Exactly solvable pieces for the mixed-spin (1, 1/2) Heisenberg model on a modulated body-centred cubic lattice, J = (3/4, 1, 1/4)

Spins 1 (A sites) and 1/2 (B sites) sit on an infinite body-centred cubic lattice with a periodic pattern of couplings. Its 3D cell has four sites (A1, A2, B1, B2), and A2(1,0,0) is A2 shifted by (1,0,0) cells. Each cell's 16 bonds form three symmetry classes:
class 1, J₁ = 3/4: A1–A2, A1–A2(1,0,0), A1–A2(0,1,0), A1–A2(1,1,0) (making sheets)
class 2, J₂ = 1: A1–B1, A1–B1(1,0,0), A1–B1(0,−1,0), A1–B1(1,−1,0), A2–B2(0,0,−1), A2–B2(−1,0,−1), A2–B2(0,−1,−1), A2–B2(−1,−1,−1) (making sheets)
class 3, J₃ = 1/4: B1–B2, B1–B2(−1,0,0), B1–B2(0,1,0), B1–B2(−1,1,0) (making sheets)
H = Σ J Sᵢ·Sⱼ counts each bond once, with ħ = 1. Bound the ground-state energy per site, e.

Decimal bounds are rounded outwards (lower ones down, upper ones up). Gaps and percentages come from the printed numbers.

Let cₖ be the mean of ⟨S·S⟩ over class k. The classes have 1, 2 and 1 bonds per site, so e = (3/4)c₁ + 2c₂ + (1/4)c₃. An operator inequality on a small piece, averaged over its symmetry copies, constrains c₁, c₂ and c₃ in any state. Minimizing e under such constraints gives a lower bound. A piece's sites are numbered as listed, and a sum of spins shares its letter with its quantum number.

Single bonds allow −2 ≤ c₁ ≤ 1 for spins 1 and 1, −1 ≤ c₂ ≤ 1/2 for spins 1/2 and 1 and −3/4 ≤ c₃ ≤ 1/4 for spins 1/2 and 1/2, so e ≥ −59/16, with the optimum c = (−2, −1, −3/4).

Stars.
(a) On the four-arm star {B1, A1, A1(−1,0,0), A1(0,1,0), A1(−1,1,0)}, K = S₂+S₃+S₄+S₅ and T = S₁+K give S₁·K = (1/2)T(T+1) − (1/2)K(K+1) − 3/8, with minimum −5/2 at (K, T) = (4, 7/2) (next −2 at (3, 5/2), then −3/2 at (2, 3/2)). Its four bonds of class 2 give 4c₂ ≥ −5/2, which the last optimum's −4 violates.
(b) On the eight-arm star {A1, B1, B1(1,0,0), B1(0,−1,0), B1(1,−1,0), A2, A2(1,0,0), A2(0,1,0), A2(1,1,0)}, K = S₂+…+S₉ and T = S₁+K give S₁·K = (1/2)T(T+1) − (1/2)K(K+1) − 1, with minimum −7 at (K, T) = (6, 5) (next −6 at (5, 4), then −5 at (4, 3)). Its bonds 1–6, 1–7, 1–8, 1–9 (class 1) and 1–2, 1–3, 1–4, 1–5 (class 2) give 4c₁ + 4c₂ ≥ −7, which the last optimum's −12 violates.
(c) On the eight-arm star {B1, B2, B2(−1,0,0), B2(0,1,0), B2(−1,1,0), A1, A1(−1,0,0), A1(0,1,0), A1(−1,1,0)}, K = S₂+…+S₉ and T = S₁+K give S₁·K = (1/2)T(T+1) − (1/2)K(K+1) − 3/8, with minimum −7/2 at (K, T) = (6, 11/2) (next −3 at (5, 9/2), then −5/2 at (4, 7/2)). Its bonds 1–6, 1–7, 1–8, 1–9 (class 2) and 1–2, 1–3, 1–4, 1–5 (class 3) give 4c₂ + 4c₃ ≥ −7/2, which the last optimum's −7 violates.
By (a), (b) and (c), e = (1/4)(4c₂) + (3/16)(4c₁ + 4c₂) + (1/16)(4c₂ + 4c₃) ≥ −5/8 − 21/16 − 7/32 = −69/32, now at c = (−9/8, −5/8, −1/4).

Complete multipartite pieces.
(d) On the square {B1(1,0,0), B1(1,−1,0), A1, A1(1,0,0)} (opposite corners first), K = S₁+S₂, L = S₃+S₄ and T = K+L give K·L = (1/2)T(T+1) − (1/2)L(L+1) − (1/2)K(K+1), with minimum −3 at (K, L, T) = (1, 2, 1) (next −2 at (1, 1, 0)). Its four bonds of class 2 give 4c₂ ≥ −3, which the last optimum's −5/2 satisfies.
They gain nothing, as c = (−9/8, −5/8, −1/4) still satisfies all 9 inequalities kept for these pieces. The others aren't listed here.

Trial states give upper bounds.
Put A2 and B1 down and A1 and B2 up in every cell. Then 4 of 4, 8 of 8 and 4 of 4 bonds are antiparallel, so c = (−1, −1/2, −1/4) and e ≤ −29/16 = −1.8125.
On each antiparallel bond of class 1 or 2, with i up and j down, now apply exp(−2iθ SˣᵢSʸⱼ), and write s = sin θ, u = cos θ. These gates commute, and a partner of spin S shortens a site's mean spin by u^(2S). Summing 2S over a site's partners gives m = 12 (A1, A2) and 8 (B1, B2). With g = uᵐ⁻¹, a gated bond's ⟨S·S⟩ is multiplied by gᵢgⱼ + s(gᵢ + gⱼ), and any other's by u^(2S) for each partner that its ends don't share:
  c₁ = −u²² − 2su¹¹
  c₂ = −(1/2)u¹⁸ − (1/2)su⁷ − (1/2)su¹¹
  c₃ = −(1/4)u¹⁶
At s = 0.09, c ≈ (−1.0865, −0.5515, −0.2343) and e ≤ −1.9764.

Each row keeps the pieces above it, except in the last column. Gaps run from the exact fractions above to the −1.9764 of the gated state, relative to its magnitude.
pieces added | inequalities kept for these pieces (the strongest for each left side) | e ≥ | gap | e ≥ from these and single bonds
single bonds | 6 | −3.6875 | 87% | −3.6875
stars | 13 | −2.1563 | 9.1% | −2.1563
complete multipartite pieces | 9 | −2.1563 | 9.1% | −2.4063
The last column also rests on:
  4c₂ + 2c₃ ≥ −7/2, from equal weights on the complete bipartite graph of 2 + 3 sites {B1, B1(1,0,0), B2, A1, A1(0,1,0)}
  4c₁ + 4c₂ ≥ −15/2, from equal weights on the complete bipartite graph of 2 + 4 sites {B2(0,0,−1), A1, A2, A2(1,0,0), A2(0,1,0), A2(1,1,0)}
  for complete multipartite pieces, e = (3/16)(4c₂) + (1/8)(4c₂ + 2c₃) + (3/16)(4c₁ + 4c₂) ≥ −9/16 − 7/16 − 45/32 = −77/32
Of the inequalities kept in all rows together, 16 aren't printed above, as no bound in the table needs them.

So −2.1563 ≤ e ≤ −1.9764. The gated state leaves slack 0.2940 in (a), 0.4480 in (b) and 0.3568 in (c). Multiplied by 1/4, 3/16 and 1/16, that is 41%, 47% and 12% of the gap of 0.1799. With e ≤ −1.9764, single bonds and the lettered inequalities force −1.305 ≤ c₁ ≤ −0.885; −0.625 ≤ c₂ ≤ −0.445; c₃ ≥ −0.430.

Varying J₃ alone also uses:
  4c₃ ≥ −3/2, from equal weights on the four-arm star {B1, B2, B2(−1,0,0), B2(0,1,0), B2(−1,1,0)}
The bound is then a broken line:
J₃ | optimal c | e ≥
0 to 5/4 | (−9/8, −5/8, −1/4) | −67/32 − (1/4)J₃
5/4 to 2 | (−5/4, −1/2, −3/8) | −31/16 − (3/8)J₃